Temple's bound by hand for the lowest S level of (π⁻, μ⁻, ⁷Li)

Particle 1 is a pion of mass 1.321, 2 is a muon of mass 1, and 3 is a ⁷Li nucleus of mass 61.84, idealized as nonrelativistic point charges in continuous space. With ħ, e and the muon's mass set to 1,
H = p₁²/2.642 + p₂²/2 + p₃²/123.68 − 3/r₁ − 3/r₂ + 1/r₁₂,
where r₁ and r₂ are measured from particle 3 and p₃ = −p₁ − p₂.
The S sector has L = 0 and even parity. Its continuum starts at E∞ = −5.82017194…, the 1s energy of (π⁻, ⁷Li), whose reduced mass is about 1.293. Enclose its lowest level E₁ with a single exponential, relative to the binding energy B = E∞ − E₁.

Bounds are rounded outwards (lower ones down, upper ones up). Gaps and the final percentages come from the printed numbers.

Removing the recoil. Particle 3's kinetic energy and a share of particle 1's attraction form a hydrogenic problem, so p₃²/123.68 − 0.0627/r₁ ≥ −61.84 × 0.0627²/2. That leaves an atom with a fixed centre:
H ≥ H′ = p₁²/2.642 + p₂²/2 − 2.9373/r₁ − 3/r₂ + 1/r₁₂ − 0.12155…

The next level. Removing the positive term 1/r₁₂ lowers the first levels to −10.32017… (1s1s), −6.94517… (1s2s) and −6.32017… (1s3s). On 1s1s and 1s2s, r₁₂ has the matrix D ≈ [0.6507, −0.1606; −0.1606, 2.044], and by Cauchy–Schwarz 1/r₁₂ is at least the operator that is D⁻¹ on them and 0 elsewhere (Bazley's projection). Adding D⁻¹ to their energies gives [−8.75297, 0.12314; 0.12314, −6.44626], with eigenvalues −8.760 and −6.440. 1s3s and the higher states stay put, so, rounding down, E₂ ≥ −6.44. With no level in between, (H − E₁)(H + 6.44) ≥ 0, which is Temple's E₁ ≥ ⟨H⟩ − σ²/(−6.44 − ⟨H⟩) for a state with ⟨H⟩ < −6.44 and variance σ².

An uncorrelated function. Take φ = exp(−3.8r₁ − 2.6r₂), with θᵢ the angle at particle i:
Hφ/φ ≈ −9.01697 − 0.0619425/r₁ − 0.357956/r₂ + 1/r₁₂ − 0.159767 cos θ₃.
Here ⟨1/r₁⟩ = 3.8, ⟨1/r₂⟩ = 2.6, ⟨1/r₁₂⟩ ≈ 1.91612 and ⟨cos θ₃⟩ = 0, so ⟨H⟩ ≈ −9.01697 − 0.23538 − 0.93069 + 1.91612 = −8.26692, which rounds up to −8.266. Also ⟨1/r₁₂²⟩ ≈ 6.31019, ⟨1/r₁²⟩ = 28.88, ⟨1/(r₁r₁₂)⟩ = 42237/5120, ⟨1/r₂²⟩ = 13.52, ⟨1/(r₂r₁₂)⟩ ≈ 6.39691, ⟨cos² θ₃⟩ = 1/3 and ⟨cos θ₃/r₁₂⟩ ≈ 0.372369. The covariances of 1/r₁, 1/r₂, 1/r₁₂ and cos θ₃ are
[14.4, 0, 0.968, 0; 0, 6.76, 1.41, 0; 0.968, 1.41, 2.64, 0.372; 0, 0, 0.372, 0.333].
Weighted by the coefficients in Hφ/φ, the diagonal gives 0.055 + 0.866 + 2.640 + 0.008 and the cross terms −1.248, so σ² ≈ 2.32. Subtracting 2.32/1.826 gives −9.54 ≤ E₁ ≤ −8.266.

A correlated function. Take φ = exp(−3.8r₁ − 2.8r₂ + 0.35r₁₂):
Hφ/φ ≈ −9.6733 − 0.06194/r₁ − 0.1547/r₂ + 0.3850/r₁₂ + 1.007 cos θ₁ + 0.98 cos θ₂ − (133/773) cos θ₃.
Here ⟨1/r₁⟩ ≈ 3.607, ⟨1/r₂⟩ ≈ 2.538, ⟨1/r₁₂⟩ ≈ 1.747, ⟨cos θ₁⟩ ≈ 0.5520, ⟨cos θ₂⟩ ≈ 0.7491 and ⟨cos θ₃⟩ ≈ −0.06899, so ⟨H⟩ ≈ −9.6733 − 0.2234 − 0.3926 + 0.6726 + 0.5559 + 0.7341 + 0.0119 = −8.3148, which rounds up to −8.314. The covariances of 1/r₁, 1/r₂, 1/r₁₂, cos θ₁, cos θ₂ and cos θ₃ are
[13.4, −0.118, 0.942, −0.524, 0.337, 0.0654; −0.118, 6.71, 1.28, 0.337, −0.382, 0.0352; 0.942, 1.28, 2.10, −0.126, −0.171, 0.337; −0.524, 0.337, −0.126, 0.227, −0.0449, −0.187; 0.337, −0.382, −0.171, −0.0449, 0.131, −0.101; 0.0654, 0.0352, 0.337, −0.187, −0.101, 0.326].
Weighted by the coefficients in Hφ/φ, the diagonal gives 0.051 + 0.161 + 0.311 + 0.230 + 0.126 + 0.010 and the cross terms −0.422, so σ² ≈ 0.467. Subtracting 0.467/1.874 gives −8.564 ≤ E₁ ≤ −8.314.

For scale, a separate calculation with 91 Hylleraas terms gives −8.336041 ≤ E₁ ≤ −8.336017, whose upper end gives B ≈ 2.52. These are several choices of exp(−αr₁ − βr₂ + γr₁₂), some tuned on a coarse grid:
choice | α, β, γ | E₁ ≤ | σ² | E₁ ≥ | gap/B
hydrogenic | 3.8801…, 2.9522…, 0 | −8.160 | 2.97 | −9.89 | 0.69
tuned for ⟨H⟩ at γ = 0 | 3.6, 2.6, 0 | −8.277 | 2.53 | −9.66 | 0.55
tuned for Temple at γ = 0 | 3.8, 2.6, 0 | −8.266 | 2.32 | −9.54 | 0.51
tuned for ⟨H⟩ | 3.8, 2.8, 0.3 | −8.316 | 0.481 | −8.573 | 0.10
tuned for Temple | 3.8, 2.8, 0.35 | −8.314 | 0.467 | −8.564 | 0.099
exact cusps | 3.8801…, 2.9522…, 0.5691… | −8.2713 | 0.910 | −8.769 | 0.20

One more term, ψ = (1 + t f) exp(−3.8r₁ − 2.8r₂ + 0.35r₁₂), with t chosen for the lower bound:
f | t | E₁ ≤ | σ² | E₁ ≥ | gap/B
r₁₂² | −0.077 | −8.3098 | 0.383 | −8.515 | 0.081
r₁r₂ cos θ₃ | 0.23 | −8.327 | 0.312 | −8.493 | 0.066
(r₁ − r₂)² | 0.086 | −8.3209 | 0.339 | −8.502 | 0.072
r₁r₂ | −0.12 | −8.3134 | 0.3834 | −8.519 | 0.082
r₁ | −0.062 | −8.3138 | 0.441 | −8.550 | 0.094
r₂ | −0.094 | −8.3078 | 0.427 | −8.537 | 0.091
The table leaves out f = r₁₂, r₂² and (r₁₂ − r₂), each of which removes under 3% of the lower bound's error. For f = r₁r₂ cos θ₃, in Lehmann's form, E₁ ≥ −6.44 + ‖(H + 6.44)ψ‖²/⟨ψ|H + 6.44|ψ⟩ ≈ −6.44 − (3.982 − 1.110t + 2.116t²)/(1.875 + 0.03520t − 0.2432t²), which at t = 0.23 is at least −8.493.

Measured from −8.336017, that function's upper bound is 0.36% of B higher and its lower bound 6.2% lower, against 79% without repulsion. Bazley's small matrix itself gives E₁ ≥ −8.76, which is 17% lower.